A bound from hypervirial identities for a quadratic-plus-cubic potential in two dimensions

(a) A particle in two dimensions has H = −∇² + V with V = r³ + 4r² (ħ²/2m = 1). E₀ is its lowest energy with angular momentum ℓ = 1. Bound E₀ from below using only the relations between the moments of an eigenstate.
(b) As in (a), with ℓ = 2.
(c) As in (a), with ℓ = 3.

Bounds are rounded outwards (lower ones down, upper ones up). Gaps and percentages come from the rounded numbers as printed.

(a) Writing ψ = re^(iθ)f(r) makes f a radial function in 4 dimensions, with ∇²f = f″ + 3f′/r and weight r³.

In an eigenstate the commutator of H with rⁿ⁺¹ d/dr averages to zero. Eliminating f′² by the equation of motion leaves E⟨rⁿ⟩ = ⟨rⁿV + rⁿ⁺¹V′/(2n + 2)⟩ − (n(n − 2)(n + 2)/(4(n + 1)))⟨rⁿ⁻²⟩. A combination of these reads E⟨w⟩ = ⟨wU⟩, and if its weight w(r) is positive then E ≥ inf U.

Here
  n = 1: E⟨r⟩ = ⟨7r⁴/4 + 6r³ + 3/(8r)⟩
The weight w = r gives wU = 7r⁴/4 + 6r³ + 3/(8r), and
  r²(U − 185/64) = 7r⁵/4 + 6r⁴ − 185r²/64 + 3/8 = (r − 1/2)²(7r³/4 + 103r²/16 + 6r + 3/2) + 21r⁴/16 ≥ 0
so E₀ ≥ 185/64 > 2.890.

Add
  n = 2: E⟨r²⟩ = ⟨3r⁵/2 + 16r⁴/3⟩
  n = 3: E⟨r³⟩ = ⟨11r⁶/8 + 5r⁵ − 15r/16⟩
The weight w = r³ − 3r² + 3r = r(r − 3/2)² + 3r/4 gives wU = 11r⁶/8 + r⁵/2 − 43r⁴/4 + 18r³ − 15r/16 + 9/(8r), and
  r²(r² − 3r + 3)(U − 23/6) = 11r⁷/8 + r⁶/2 − 43r⁵/4 + 85r⁴/6 + 23r³/2 − 199r²/16 + 9/8 = (r − 1/2)²[(r − 2)²(11r³/8 + 205r²/32 + 45r/8 + 9/8) + 31r⁴/32 + 169r³/32] + 11r⁴/48 + 7r³/128 ≥ 0
so E₀ ≥ 23/6 > 3.833.

Upper bound. The mean energy of any trial state is at least E₀. The state f = e^(−a²r²/2) has ⟨rⁿ⁺²⟩/⟨rⁿ⟩ = (n + 4)/(2a²) and ⟨r⟩ = 3√π/(4a), and kinetic energy 2a². So ⟨H⟩ = 2a² + 15√π/(8a³) + 8/a², which has a minimum near a = 1.54, and a = 3/2 gives E₀ ≤ 9/2 + 5√π/9 + 32/9 = 145/18 + 5√π/9 < 9.041.

So 3.833 ≤ E₀ ≤ 9.041, a gap of 58% of the height above the bottom of the well. Numerically (uncertified) E₀ ≈ 9.0244. On the same scale the lower bounds 2.890 and 3.833 miss it by 68% and 58%, and the upper by 0.18%.

(b) Writing ψ = r²e^(2iθ)f(r) makes f a radial function in 6 dimensions, with ∇²f = f″ + 5f′/r and weight r⁵.

Eliminating f′² by the equation of motion leaves E⟨rⁿ⟩ = ⟨rⁿV + rⁿ⁺¹V′/(2n + 2)⟩ − (n(n − 4)(n + 4)/(4(n + 1)))⟨rⁿ⁻²⟩.

Here
  n = 1: E⟨r⟩ = ⟨7r⁴/4 + 6r³ + 15/(8r)⟩
The weight w = r gives wU = 7r⁴/4 + 6r³ + 15/(8r), and
  r²(U − 7) = 7r⁵/4 + 6r⁴ − 7r² + 15/8 = r(r − 2/3)²(7r²/4 + 25r/3 + 31/3) + (83/27)(r − 3/4)² + r/54 + 7/48 ≥ 0
so E₀ ≥ 7.

Upper bound. The state f = e^(−a²r²/2) has ⟨rⁿ⁺²⟩/⟨rⁿ⟩ = (n + 6)/(2a²) and ⟨r⟩ = 15√π/(16a), and kinetic energy 3a². So ⟨H⟩ = 3a² + 105√π/(32a³) + 12/a², which has a minimum near a = 1.56, and a = 3/2 gives E₀ ≤ 27/4 + 35√π/36 + 16/3 = 145/12 + 35√π/36 < 13.81.

So 7.00 ≤ E₀ ≤ 13.81, a gap of 49% of the height above the bottom of the well. Numerically (uncertified) E₀ ≈ 13.761. On the same scale the lower bound misses it by 49%, and the upper by 0.36%.

(c) Writing ψ = r³e^(3iθ)f(r) makes f a radial function in 8 dimensions, with ∇²f = f″ + 7f′/r and weight r⁷.

Eliminating f′² by the equation of motion leaves E⟨rⁿ⟩ = ⟨rⁿV + rⁿ⁺¹V′/(2n + 2)⟩ − (n(n − 6)(n + 6)/(4(n + 1)))⟨rⁿ⁻²⟩.

Here
  n = 1: E⟨r⟩ = ⟨7r⁴/4 + 6r³ + 35/(8r)⟩
The weight w = r gives wU = 7r⁴/4 + 6r³ + 35/(8r), and
  r²(U − 45/4) = 7r⁵/4 + 6r⁴ − 45r²/4 + 35/8 = r(r − 5/6)²(7r²/4 + 107r/12 + 655/48) + (1145/216)(r − 9/10)² + 113r/1728 + 13/160 ≥ 0
so E₀ ≥ 45/4 = 11.25.

Upper bound. The state f = e^(−a²r²/2) has ⟨rⁿ⁺²⟩/⟨rⁿ⟩ = (n + 8)/(2a²) and ⟨r⟩ = 35√π/(32a), and kinetic energy 4a². So ⟨H⟩ = 4a² + 315√π/(64a³) + 16/a², which has a minimum near a = 1.57, and a = 13/8 gives E₀ ≤ 169/16 + 2520√π/2197 + 1024/169 < 18.66.

So 11.25 ≤ E₀ ≤ 18.66, a gap of 40% of the height above the bottom of the well. Numerically (uncertified) E₀ ≈ 18.602. On the same scale the lower bound misses it by 40%, and the upper by 0.31%.